Six neutrons in the 0i13/2 shell with a Gaussian force: bounds on the lowest I = 8 level

Six neutrons occupy one j = 13/2 orbit, a finite basis of 14 states, as in the simplest model of ¹⁸⁸Pb on a ¹⁸²Pb core. In MeV,
H = −2 n₀ − 1.7 n₂ − 1.26 n₄ − 0.94 n₆ − 0.77 n₈ − 0.74 n₁₀ − 0.94 n₁₂,
where n_J counts the pairs of angular momentum J = 0, 2, …, 12. The pair energies come, scaled and rounded, from an attraction ∝ exp(−r²/μ²) that is the same in all partial waves, with μ = 1.5 in units of the oscillator length. Bound E, the lowest of the 13 levels with total spin I = 8.

Bounds are rounded outwards (lower ones down, upper ones up), and the certificate's collected terms down. Gaps and percentages come from the printed numbers.

⟨H⟩ depends only on the mean n_J ≥ 0, so minimizing it under any conditions that every state obeys bounds E from below. There are 6·5/2 = 15 pairs, so E ≥ 15·(−2) = −30. Written as a sum over pairs, I² fixes X = 6 n₂ + 20 n₄ + 42 n₆ + 72 n₈ + 110 n₁₀ + 156 n₁₂ at I(I + 1) + 6·4·j(j + 1) = 72 + 1170 = 1242. These sum rules give −21.57, at n₀ = 183/26 and n₁₂ = 207/26.

The square of the rank-k multipole operator (k = 2, …, 13) can't be negative. Recoupled into pairs, it is G_k = 6 + 2 Σ R_k(J) n_J ≥ 0, with R_k(J) = −14{13/2 13/2 J; 13/2 13/2 k} (a 6j symbol). With v particles unpaired (the seniority), the quasi-spin Casimir gives n₀ = (6 − v)(10 − v)/28. The levels divide into 1 with v = 2, 5 with v = 4 and 7 with v = 6, so n₀ ≤ 8/7.

Of these 13 inequalities the minimum violates seven. Each step imposes the violated one that raises the bound most. Only the closest runners-up are named, and bounds come from the unrounded minima.
1. G₃ = 6 − (48620 n₀ + 31603 n₂ + 2105 n₄ − 19994 n₆ − 16654 n₈ + 10725 n₁₀ + 17303 n₁₂)/24310 is −13.7 there. Imposing G₃ ≥ 0 gives E ≥ −17.27, at n₀ ≈ 2.98, n₆ ≈ 5.55 and n₁₂ ≈ 6.47. In its place, G₁₃ (which was −8.1) would give −17.84, G₅ (which was −14) would give −18.77 and n₀ ≤ 8/7 would give −19.98.
2. G₅ = 6 − (184756 n₀ + 39083 n₂ − 81415 n₄ − 2886 n₆ + 64614 n₈ − 60159 n₁₀ + 73931 n₁₂)/92378 is −5.0 there. Imposing G₅ ≥ 0 gives E ≥ −17.08, at n₀ ≈ 1.82, n₄ ≈ 3.26, n₆ ≈ 3.25 and n₁₂ ≈ 6.67. In its place, n₀ ≤ 8/7 would give −17.13, G₇ (which was −4.7) would give −17.14 and G₁₁ (which was −4.5) would give −17.16.
3. G₄ = 6 + (7956 n₀ + 3519 n₂ − 2263 n₄ − 3006 n₆ + 1494 n₈ + 2349 n₁₀ − 3861 n₁₂)/3978 is −1.14 there. Imposing G₄ ≥ 0 gives E ≥ −16.95, at n₀ ≈ 1.73, n₄ ≈ 3.77, n₆ ≈ 1.95, n₈ ≈ 1.11 and n₁₂ ≈ 6.44. In its place, n₀ ≤ 8/7 would give −17.06.
4. Imposing n₀ ≤ 8/7 gives E ≥ −16.95, at n₀ = 8/7, n₂ ≈ 1.15, n₄ ≈ 2.91, n₆ ≈ 2.34, n₈ ≈ 1.01 and n₁₂ ≈ 6.45.
Now all 13 hold. For a certificate, subtract the conditions with rounded multipliers, collect terms, and give all 15 pairs the lowest coefficient:
H ≥ H − 0.3316 G₃ − 0.09258 G₅ − 0.1087 G₄ − 0.01103 (8/7 − n₀) − 0.005343 (X − 1242)
≥ 3.4261 − 1.3581 n₀ − 1.3580 n₂ − 1.3580 n₄ − 1.3579 n₆ − 1.3580 n₈ − 1.3060 n₁₀ − 1.3579 n₁₂
≥ 3.4261 − 15·1.3581 ≥ −16.95.
Leaving out one group at a time, the linear program falls to −19.98 without the odd-rank G_k, to −17.06 without the even-rank G_k and by just 0.006 (before rounding) without seniority.

Trial states in this sector bound E from above. The one of seniority 2, with n_J ≈ 1.14, 0.61, 1.56, 1.95, 3.22, 2.67, 3.84, gives E ≤ −15.19. One of greatest G₂, with n_J ≈ 0.09, 2.12, 1.96, 2.24, 1.68, 2.23, 4.68, gives E ≤ −15.70. The best I = 8 vector in 94 determinants (20 ms), with n_J ≈ 0.04, 2.28, 1.90, 2.06, 1.79, 2.31, 4.62, gives E ≤ −15.72. The best vector's excess of 1.23 MeV over −16.95 comes from the certificate's terms (multiplier times value in the unrounded state), led by 0.3316·1.39 for G₃ (37%), 0.1087·3.02 for G₄ (27%), 0.09258·3.23 for G₅ (24%) and 0.0521·2.31 for n₁₀ (10%).

For O of the form a†a†a† (T1) or a†a†a (T2), the three-body terms of O†O + OO† ≥ 0 cancel, which leaves 34 matrix conditions on the n_J, of size ≤ 7. Step 4 violates 16, above all T2 at rank 7/2. That one implies 9 n₀ + 36 n₂ + 41 n₄ + 9 n₆ + 16 n₈ + 135 n₁₀ − 86 n₁₂ ≥ 0, where step 4 has −346, and this cut alone gives −16.43. With all 34, a minimum (uncertified) has n_J ≈ 1.14, 1.02, 2.27, 1.95, 1.64, 2.11, 4.86.
conditions | E ≥ | gap | time
sum rules | −21.57 | 387% | <1 ms
linear program | −16.95 | 81% | 2 ms
+ T1 | −16.45 | 48% | 20 ms
+ T2 | −16.12 | 26% | 50 ms
Gaps to the upper bound are shares of the 1.51 MeV of binding below −14.21, the mean energy of all states. So −16.12 ≤ E ≤ −15.72 MeV, with the lower bound from the T2 row, whose own certificate isn't printed.

Adding ⟨H⟩ ≤ −15.72 and extremizing each n_J encloses its mean in the true lowest state.
J | linear program | + T1, T2
0 | 0.00 to 1.15 | 0.00 to 1.15
2 | 0.00 to 3.89 | 0.20 to 2.85
4 | 0.00 to 5.93 | 0.62 to 3.77
6 | 0.00 to 5.95 | 0.90 to 3.91
8 | 0.00 to 4.88 | 0.82 to 2.95
10 | 0.00 to 4.52 | 1.59 to 3.50
12 | 3.44 to 6.46 | 3.75 to 5.02